A particle in a polyiamond of 33 triangles

·· ·· ▲A ·· ▲B ▼C ▲D ·· ▲E ·· ·· ··
·· ·· ▼F ▲G ▼H ▲I ▼J ▲K ▼L ▲M ·· ··
▲N ▼O ▲P ▼Q ▲R ▼S ▲T ▼U ▲V ·· ·· ··
·· ·· ·· ·· ▼W ▲X ▼Y ▲Z ▼a ▲b ▼c ▲d
·· ·· ·· ·· ·· ·· ·· ▼e ▲f ▼g ·· ··

These equilateral triangles of side 1 are joined along their common edges. Bound the lowest eigenvalue λ₁ of the continuum −∇² with hard walls. Which corners limit the accuracy?

Bounds are rounded outwards (lower ones down, upper ones up), and the tabulated levels μ are rounded down. Gaps come from the printed bounds.

The area is 33√3/4, so Faber–Krahn gives λ₁ ≥ 1.271. Along the three lattice directions, chord lengths ℓ are at most (5, 5, 4) in T and U; (5, 4, 4) in K and Y; (4, 4, 4) in X. Each chord costs at least π²/ℓ², |∇ψ|² is 2/3 of the three squared derivatives' sum, and no triangle, listed or not, has a smaller Σ1/ℓ² than the first, so λ₁ ≥ (2π²/3)(1/25 + 1/25 + 1/16) ≥ 0.9376.

Crouzeix–Raviart functions are linear on each triangle and match only at edge midpoints. Their lowest level μ obeys μu = 16u − 4s, where s sums u over the other edges of an edge's two triangles. By Collatz–Wielandt, the largest s/u for any positive u on the 38 inner edges bounds μ from below:

edge | u | s | s/u ≤
AF | 10 | 34 | 3.400
BC | 18 | 43 + 19 = 62 | 3.445
BH | 43 | 18 + 58 + 77 = 153 | 3.559
CD | 19 | 18 + 48 = 66 | 3.474
DJ | 48 | 19 + 81 + 71 = 171 | 3.563
EL | 21 | 52 + 21 = 73 | 3.477
FG | 34 | 10 + 58 + 53 = 121 | 3.559
GH | 58 | 43 + 34 + 53 + 77 = 207 | 3.569
GQ | 53 | 34 + 58 + 36 + 62 = 190 | 3.585
HI | 77 | 43 + 58 + 81 + 94 = 276 | 3.585
IJ | 81 | 48 + 77 + 94 + 71 = 290 | 3.581
IS | 94 | 77 + 81 + 84 + 95 = 337 | 3.586
JK | 71 | 48 + 81 + 52 + 73 = 254 | 3.578
KL | 52 | 21 + 71 + 73 + 21 = 186 | 3.577
KU | 73 | 71 + 52 + 84 + 54 = 261 | 3.576
LM | 21 | 21 + 52 = 73 | 3.477
NO | 4 | 12 | 3.000
OP | 12 | 4 + 36 = 40 | 3.334
PQ | 36 | 53 + 12 + 62 = 127 | 3.528
QR | 62 | 53 + 36 + 84 + 48 = 221 | 3.565
RS | 84 | 94 + 62 + 48 + 95 = 299 | 3.560
RW | 48 | 62 + 84 + 26 = 172 | 3.584
ST | 95 | 94 + 84 + 84 + 78 = 340 | 3.579
TU | 84 | 73 + 95 + 78 + 54 = 300 | 3.572
TY | 78 | 95 + 84 + 45 + 55 = 279 | 3.577
UV | 54 | 73 + 84 + 36 = 193 | 3.575
Va | 36 | 54 + 43 + 31 = 128 | 3.556
WX | 26 | 48 + 45 = 93 | 3.577
XY | 45 | 78 + 26 + 55 = 159 | 3.534
YZ | 55 | 78 + 45 + 43 + 31 = 197 | 3.582
Za | 43 | 36 + 55 + 31 + 31 = 153 | 3.559
Ze | 31 | 55 + 43 + 11 = 109 | 3.517
ab | 31 | 36 + 43 + 14 + 15 = 108 | 3.484
bc | 14 | 31 + 15 + 4 = 50 | 3.572
bg | 15 | 31 + 14 + 8 = 53 | 3.534
cd | 4 | 14 | 3.500
ef | 11 | 31 + 8 = 39 | 3.546
fg | 8 | 15 + 11 = 26 | 3.250

So μ ≥ 16 − 4×337/94 = 78/47, from IS. Liu's bound 1/λ₁ ≤ 1/μ + (0.1893h)² allows for what such functions miss on triangles of side h. With h = 1 it gives λ₁ ≥ 1.566. From above, take a continuous piecewise linear ψ with these values on the lattice with h = 1/2, where dots lie on the wall:

             ·       ·   ·   ·       ·
           ·   ·   ·   4   4   ·   ·   ·
         ·   1   ·   7   9   7   ·   1   ·
           ·   3   8  13  14  10   4   1   ·
     ·   ·   ·   7  13  17  16  10   ·   ·   ·
   ·   0   1   3   9  15  17  15   8   ·
 ·   ·   ·   ·   ·   8  13  14  11   6   ·   ·   ·
                   ·   6   8   8   7   4   1   0   ·
                     ·   ·   ·   4   4   2   ·   ·   ·
                               ·   2   1   ·
                                 ·   ·   ·

With Σψ² = 3382 and Σψψ′ = 8794 over neighbouring pairs, λ₁ ≤ 32(10146 − 8794)/(10146 + 8794) ≤ 2.285. On finer meshes, the same two methods give:

h | edges | μ | lower | upper | gap/upper | time
1/2 | 175 | 1.932 | 1.899 | 2.274 | 16% | 9 ms
1/4 | 746 | 2.0186 | 2.009 | 2.147 | 6.4% | 20 ms
1/8 | 3076 | 2.053 | 2.050 | 2.104 | 2.6% | 40 ms
1/16 | 12488 | 2.067 | 2.066 | 2.088 | 1.1% | 0.4 s (also bounding λ₂ to λ₅)

The finest mesh also proves λ₂ ≥ ρ = 4.02. For a normalized trial state u of energy Λ < ρ and a field σ with div σ = −Λu, let η² = ∫|σ − ∇u|². Lehmann–Goerisch gives 1/λ₁ ≤ 1/Λ + ρη²/(Λ²(ρ − Λ)).

degree | triangles | η² | lower | upper Λ | gap/upper | time
2 | 132 | 0.0385 | 2.026 | 2.104 | 3.7% | 10 ms
4 | 132 | 0.00964 | 2.062 | 2.0828 | 1.0% | 20 ms
2 | 308, graded | 0.0054 | 2.070 | 2.082 | 0.58% | 20 ms
4 | 484, graded | 4.602×10⁻⁵ | 2.076672 | 2.07676816 | 0.0046% | 50 ms

At a corner of angle θ, ψ grows as r to the power 180°/θ. With degree 4 and no grading, the small triangles that touch singular corners hold these shares of η²:

corner shared by | angle | exponent | share
KLMUV | 300° | 3/5 | 29.8%
DEJKL | 300° | 3/5 | 27.6%
ABFGH | 300° | 3/5 | 18.1%
FGOPQ | 300° | 3/5 | 12.5%
PQRW | 240° | 3/4 | 5.2%
XYZe | 240° | 3/4 | 4.8%
Vabc | 240° | 3/4 | 1.4%
bcdg | 240° | 3/4 | 0.2%
the other eight together | – | – | 0.1%

The rest of the mesh holds 0.3%.